Bounds on the magnetization curve of the spin-1/2 Heisenberg antiferromagnet on a bond-depleted triangular lattice, J = (1, 1)

Spins 1/2 sit on an infinite triangular lattice with 1/6 of its bonds removed. Its 2D cell has two sites (A, B), and A(1,0) is A shifted by (1,0) cells. Each cell's five bonds form two symmetry classes:
class 1, J₁ = 1: A–A(1,0) (making chains)
class 2, J₂ = 1: A–B, A–B(−1,0), A–B(0,−1), A–B(−1,−1) (making a connected net)
H = Σ J Sᵢ·Sⱼ − h Σ Sᶻᵢ counts each bond once, with ħ = 1. Bound the ground-state energy per site e at every h ≥ 0, and the field h* at which all spins become polarized.

Decimal bounds and ranges are rounded outwards (lower ends down, upper ends up). Gaps come from the rounded bounds.

Let c₁, c₂ be the mean of ⟨S·S⟩ over each class, and m that of ⟨Sᶻ⟩, which by site letter is m = (1/2)m(A) + (1/2)m(B). Then e = (1/2)c₁ + 2c₂ − hm. A piece with total spin T has Tᶻ ≤ T, so any rising line under its levels, plotted against T, is an operator inequality in Tᶻ. Averaged over the piece's symmetry copies, it holds for these means in any state. S₁, S₂, … are a piece's spins as listed, and a sum of spins shares its letter with its quantum number.

The bond A–A(1,0) has levels −3/4, 1/4 at T = 0, 1, so c₁ ≥ max[−3/4, 2m(A) − 3/4].
The bond A–B likewise gives c₂ ≥ max[−3/4, m(A) + m(B) − 3/4].
(a) On the triangle {A, B, A(1,0)}, T = S₁+S₂+S₃ gives S₁·S₂ + S₁·S₃ + S₂·S₃ = (1/2)T(T+1) − 9/8. Its lowest level for each T is −3/4, 3/4 at T = 1/2, 3/2, and Tᶻ averages to 2m(A) + m(B). So
  c₁ + 2c₂ ≥ max[−3/4, 3m(A) + (3/2)m(B) − 3/2].
(b) On the four-arm star {A, B, B(−1,0), B(0,−1), B(−1,−1)}, K = S₂+S₃+S₄+S₅ and T = S₁+K give S₁·K = (1/2)T(T+1) − (1/2)K(K+1) − 3/8. Its lowest level for each T is −1, −3/2, 1 at T = 1/2, 3/2, 5/2, and Tᶻ averages to m(A) + 4m(B). So
  4c₂ ≥ max[−3/2, (5/2)m(A) + 10m(B) − 21/4].
(c) On the bow tie {B, A, A(1,0), A(0,1), A(1,1)}, K = S₂+S₃, L = S₄+S₅, M = K+L and T = S₁+M give 2S₁·M + S₄·S₅ + S₂·S₃ = T(T+1) − M(M+1) + (1/2)L(L+1) + (1/2)K(K+1) − 9/4. Its lowest level for each T is −5/2, −5/2, 5/2 at T = 1/2, 3/2, 5/2, and Tᶻ averages to 4m(A) + m(B). So
  2c₁ + 8c₂ ≥ max[−5/2, 20m(A) + 5m(B) − 10].

Minimizing e under these, with c₁ ≤ 1/4, c₂ ≤ 1/4, |m(A)| ≤ 1/2 and |m(B)| ≤ 1/2, gives a broken line:
h | optimal c₁, c₂ | optimal m(A), m(B) | e ≥
0 to 47/10 | −23/188, −53/188 | 7/94, 37/94 | −5/8 − (11/47)h
above 47/10 | 1/4, 1/4 | 1/2, 1/2 | 5/8 − (1/2)h
As e is concave in h, and its slope is at least −1/2, only the corners need proof, each by a positive combination of the inequalities:
  h = 0: e = (1/2)(c₁ + 4c₂) ≥ −5/8
  h = 47/10: e = (3/5)(c₂ − m(A) − m(B)) + (1/4)(2c₁ + 4c₂ − 6m(A) − 3m(B)) + (1/20)(8c₂ − 5m(A) − 20m(B)) ≥ −9/20 − 3/4 − 21/40 = −69/40

Trial states give upper bounds. In the cone state the spins have azimuth 0° at A, 180° at B in every cell, and one polar angle θ. So e ≤ −(3/8) sin²θ + (5/8) cos²θ − (1/2)h cos θ, which is least at cos θ = (1/4)h, up to 1.
State 1 has A down and the rest up: c₁ = 1/4, c₂ = −1/4 and m = 0, so e ≤ −3/8.
State 2 has all spins up: c₁ = 1/4, c₂ = 1/4 and m = 1/2, so e ≤ 5/8 − (1/2)h.

The pieces are added one at a time below. Gaps are relative to 0.375, the size of the trial energy at h = 0. The last column is what the inequalities allow once e is at most the trial energy, before that is rounded.
h | e ≥ from bonds | with (a) | with (b) | with (c) | e ≤ | gap | m over its saturated value
0 | −1.875 | −0.875 | −0.750 | −0.625 | −0.375 (state 1) | 67% | ≤ 0.58
1 | −1.875 | −1.000 | −0.938 | −0.860 | −0.437 (cone) | 113% | ≤ 0.70
2 | −1.875 | −1.125 | −1.125 | −1.094 | −0.625 (cone) | 125% | ≤ 0.82
3 | −1.875 | −1.375 | −1.348 | −1.328 | −0.937 (cone) | 104% | 0.20 to 0.93
4 | −1.875 | −1.625 | −1.570 | −1.562 | −1.375 (state 2) | 50% | 0.37 to 1.00

Above h = 47/10 the lower bound equals the polarized state's energy, so h* ≤ 47/10. The cone is lower than that state up to h = 4. So 4.000 ≤ h* ≤ 4.700.